Weighted cluster bounds for the Emery model on the Cu₂O₃ ladder

Spin-½ holes move on an infinite one-dimensional lattice with sites A, B, C, D and E in each cell. A and B are copper, and the rest oxygen. Each cell's bonds, with the far end's cell offset in brackets, are of two types:
  α (Cu–O): A–C, B–D, C–A(1), D–B(1)
  β (Cu–O): A–E, B–E
Coordination numbers are 3 for A and B, and 2 for C, D and E.

  H = Σ_bonds [−t T_ij + V n_i n_j] + Σ_sites [U d_i + ε n_i],

with T_ij = Σ_σ (c†_iσ c_jσ + h.c.), n_i = n_i↑ + n_i↓ and d_i = n_i↑ n_i↓. Here t = 1 and V = 1; U = 10, ε = 0 on A and B; U = 4, ε = 3 on C, D and E. There are n = 3/10 holes per site, or 3/2 per cell, and e is the ground-state energy per site. How well do clusters of 2 to 8 sites bound e from below?

Bounds are rounded outwards (lower ones down, upper ones up), and levels are rounded down unless marked “about”. Unless stated otherwise, gaps and percentages come from the printed numbers.

Single bonds. Sharing each site's terms equally among its bonds writes H − μ Σ n_i, with μ = −1.4, as a sum of two-site operators h.
  α, 4 per cell (1 = A, 2 = C): h = −T_12 + n_1 n_2 + (10/3) d_1 + 2 d_2 + (7/15) n_1 + 2.2 n_2. Its covalent and two ionic singlets form [[11/3, −√2, −√2], [−√2, 64/15, 0], [−√2, 0, 6.4]]. With N = 0 to 4 holes the lowest levels are 0, 4/3 − (1/15)√394 ≥ 0.0100, 2.2143, 26/3 − 0.2√26 ≥ 7.6468 and 44/3.
  β, 2 per cell (1 = A, 2 = E): the same h as α.
A cell has ⟨Σ n_i⟩ = 1.5, so e ≥ [4 × (0) + 2 × (0) − 1.4 × 1.5]/5 = −0.4200.

Upper bounds come from trial states. Uncorrelated sites, filled at random so as to minimize just the on-site terms, have energy 0. A Hartree–Fock state (local spins up to 0.31, a net spin of 0.15 per site) gives e ≤ −0.2562. Matrix-product states of bond dimension 16, 40 and 100 give e ≤ −0.2581, −0.2616 and −0.2641. A gap is the distance from a lower bound to −0.2641, relative to the energy 0.2641 gained over the uncorrelated sites.

Anderson's clusters. Averaging a ground state over the lattice's symmetries keeps its energy and gives equivalent terms equal means. The equivalent sites are A ~ B and C ~ D. So if a cluster operator h has the same total coefficient, for each type of term, as one cell of H − μ Σ n_i, then 5e − 1.5μ = ⟨h⟩, which is at least the lowest level λ of h over all sectors of particle number and Sᶻ. Each bound has its own best μ, and a cluster's means refer to a mixture of the lowest states of h with the right density. The table gives the lower bound on e when each total is shared equally, and when the shares are optimized. Sites are named by position, so B1 is site B of cell 1.
row | sites | shape | bonds | largest sector | equal weights | optimized | gap | seconds
(a) | A0 C0 E0 | path | 1α 1β | 9 | −0.4117 | −0.4117 | 56% | <0.1
(b) | A0 B0 C0 E0 | path | 1α 2β | 36 | −0.4490 | −0.3783 | 43% | <0.1
(c) | C0 A1 C1 E1 | star | 2α 1β | 36 | −0.4117 | −0.4117 | 56% | <0.1
(d) | A0 B0 C0 D0 E0 | path | 2α 2β | 100 | −0.3719 | −0.3719 | 41% | <0.1
(e) | C0 A1 B1 C1 E1 | tree | 2α 2β | 100 | −0.3985 | −0.3693 | 40% | <0.1
(f) | C0 D0 A1 B1 C1 E1 | tree | 3α 2β | 400 | −0.3705 | −0.3657 | 38% | 0.2
(g) | A0 C0 A1 B1 C1 E1 | tree | 3α 2β | 400 | −0.3377 | −0.3093 | 17% | 0.4
(h) | C0 D0 A1 B1 C1 D1 E1 | tree | 4α 2β | 1225 | −0.3621 | −0.3621 | 37% | 0.3
(i) | A0 C0 A1 B1 C1 E1 A2 | tree | 4α 2β | 1225 | −0.2973 | −0.2927 | 11% | 0.8
(j) | A0 B0 C0 D0 E0 A1 B1 E1 | 8-ring | 4α 4β | 4900 | −0.2912 | −0.2912 | 10% | 2
(k) | A0 C0 D0 A1 B1 C1 D1 E1 | tree | 5α 2β | 4900 | −0.3496 | −0.3025 | 15% | 10
With equal weights (b), (h) and (k) each lose to some smaller cluster.

Number the sites as listed, from 1. Row (b) has bonds α 13, β 14 24. Its optimized weights, at μ = −0.96, round to
  h = −4 T_13 − 0.88 T_14 − 1.12 T_24 + 9.09 d_1 + 10.91 d_2 + 8 d_3 + 4 d_4 + 4 n_1 n_3 + 1.74 n_1 n_4 + 0.26 n_2 n_4 + 7.92 n_3 + 3.96 n_4 + 1.83 n_1 + 0.09 n_2.
With 0, 1, 2, … holes the lowest levels are about 0.00, −0.451, −0.451, 4.49, 12.26, 22.74, 35.02, 56.35, 83.60. The proved minimum gives e ≥ [−0.4513 − 0.96 × 1.5]/5 ≥ −0.3783.

Row (f) has bonds α 13 24 35, β 36 46. Its optimized weights, at μ = −0.96, round to
  h = −2.5(T_13 + T_35)/2 − 1.5 T_24 − T_36 − T_46 + 10.48 d_3 + 9.52 d_4 + 5.34(d_1 + d_5)/2 + 2.66 d_2 + 4 d_6 + 3.1(n_1 n_3 + n_3 n_5)/2 + 0.9 n_2 n_4 + 1.1 n_3 n_6 + 0.9 n_4 n_6 + 4.83(n_1 + n_5)/2 + 3.09 n_2 + 3.96 n_6 + 1.13 n_3 + 0.79 n_4.
The levels are about 0.00, −0.389, −0.388, 2.17, 5.35, 9.57, 15.09, 20.75, 27.96, 37.06, 48.67, 63.21, 83.60. The proved minimum gives e ≥ [−0.3892 − 0.96 × 1.5]/5 ≥ −0.3659. A separate certificate, not shown, has less rounded coefficients, and its own minimum over all particle numbers gives −0.3657.

Row (g) has bonds α 12 23 35, β 36 46. Its optimized weights, at μ = −0.06, round to
  h = −1.69 T_12 − 2.07 T_23 − 0.24 T_35 − 1.07 T_36 − 0.93 T_46 + 5.54 d_1 + 12.07 d_3 + 2.39 d_4 + 7.63 d_2 + 0.37 d_5 + 4 d_6 + 1.72 n_1 n_2 + 1.37 n_2 n_3 + 0.91 n_3 n_5 + 1.5 n_3 n_6 + 0.5 n_4 n_6 + 6.32 n_2 − 0.2 n_5 + 3.06 n_6 + 0.03 n_1 + 0.08 n_3 + 0.01 n_4.
The levels are about 0.00, −1.16, −1.456, −1.459, −1.07, 0.06, 2.26, 7.13, 12.87, 22.71, 33.91, 52.43, 74.60. The proved minimum gives e ≥ [−1.4590 − 0.06 × 1.5]/5 = −0.3098. A separate certificate with less rounded coefficients gives −0.3093.

Row (i) has bonds α 12 23 35 57, β 36 46. In its certificate, at μ = −0.27, h is the sum over rows of the coefficient times the average of the operators.
operators | equal share | mean at equal shares (uncertified) | optimized coefficient, rounded
T_ij on α bonds, total −4:
  T_12, T_57 | 1/2 | 0.45 | −1.78
  T_23, T_35 | 1/2 | 0.42 | −2.22
T_ij on β bonds, total −2:
  T_36 | 1/2 | 0.42 | −1.11
  T_46 | 1/2 | 0.45 | −0.89
d_i on A and B, total 20:
  d_1, d_7 | 1/2 | 0.0005 | 5.41
  d_3 | 1/4 | 0.01 | 11.89
  d_4 | 1/4 | 0.0005 | 2.7
n_i n_j on α bonds, total 4:
  n_1 n_2, n_5 n_7 | 1/2 | 0.01 | 1.76
  n_2 n_3, n_3 n_5 | 1/2 | 0.02 | 2.24
n_i n_j on β bonds, total 2:
  n_3 n_6 | 1/2 | 0.02 | 1.12
  n_4 n_6 | 1/2 | 0.01 | 0.88
n_i on A and B, total 0.54:
  n_1, n_7 | 1/2 | 0.59 | 0.21
  n_3 | 1/4 | 0.59 | 0.22
  n_4 | 1/4 | 0.59 | 0.11
The terms that leave no choice add 8(d_2 + d_5)/2 + 4 d_6 + 6.54(n_2 + n_5)/2 + 3.27 n_6.
The levels are about 0.00, −0.88, −1.058, −1.059, −0.87, 1.48, 3.86, 6.62, 11.93, 18.67, 25.63, 35.51, 45.48, 57.41, 76.70. The proved minimum gives e ≥ [−1.0588 − 0.27 × 1.5]/5 ≥ −0.2928. A separate certificate with less rounded coefficients gives −0.2927. Equal weights let ⟨T_46⟩ exceed ⟨T_36⟩ by 0.03, and the optimum brings both to about 0.42.

Reweighting (i) gains 0.0046, or 14% of its gap at equal weights. By the unrounded bounds of separate runs, reweighting only d_i gives 63% of that gain, only n_i n_j gives 51%, only T_ij gives 12% and only n_i gives under 1%. Reweighting all but d_i gives 60%, all but n_i n_j gives over 99%, all but T_ij gives 97% and all but n_i gives 99%.

The gap 0.0286 of (i) splits among the terms of H by the difference of their uncertified means:
term | coefficient per site | mean in the bound | in the best trial state | part of the gap
T_ij on α bonds | −0.8 | 0.4196 | 0.3790 | 0.0325
T_ij on β bonds | −0.4 | 0.4197 | 0.3616 | 0.0232
d_i on A and B | 4 | 0.0013 | 0.0007 | −0.0024
d_i on C and D | 1.6 | 0.0008 | 0.0007 | −0.0002
d_i on E | 0.8 | 0.0008 | 0.0002 | −0.0005
n_i n_j on α bonds | 0.8 | 0.0179 | 0.0185 | 0.0005
n_i n_j on β bonds | 0.4 | 0.0179 | 0.0170 | −0.0004
n_i on C and D | 1.2 | 0.1013 | 0.0895 | −0.0142
n_i on E | 0.6 | 0.1013 | 0.0850 | −0.0098
These approximate parts add up to 0.0287.

Result: −0.2912 ≤ e ≤ −0.2641, a gap of 10%. The lower bound comes from row (j), by a separate certificate that is not shown. The best mean-field energy found, −0.2562, is too high by 0.0079 to 0.0350.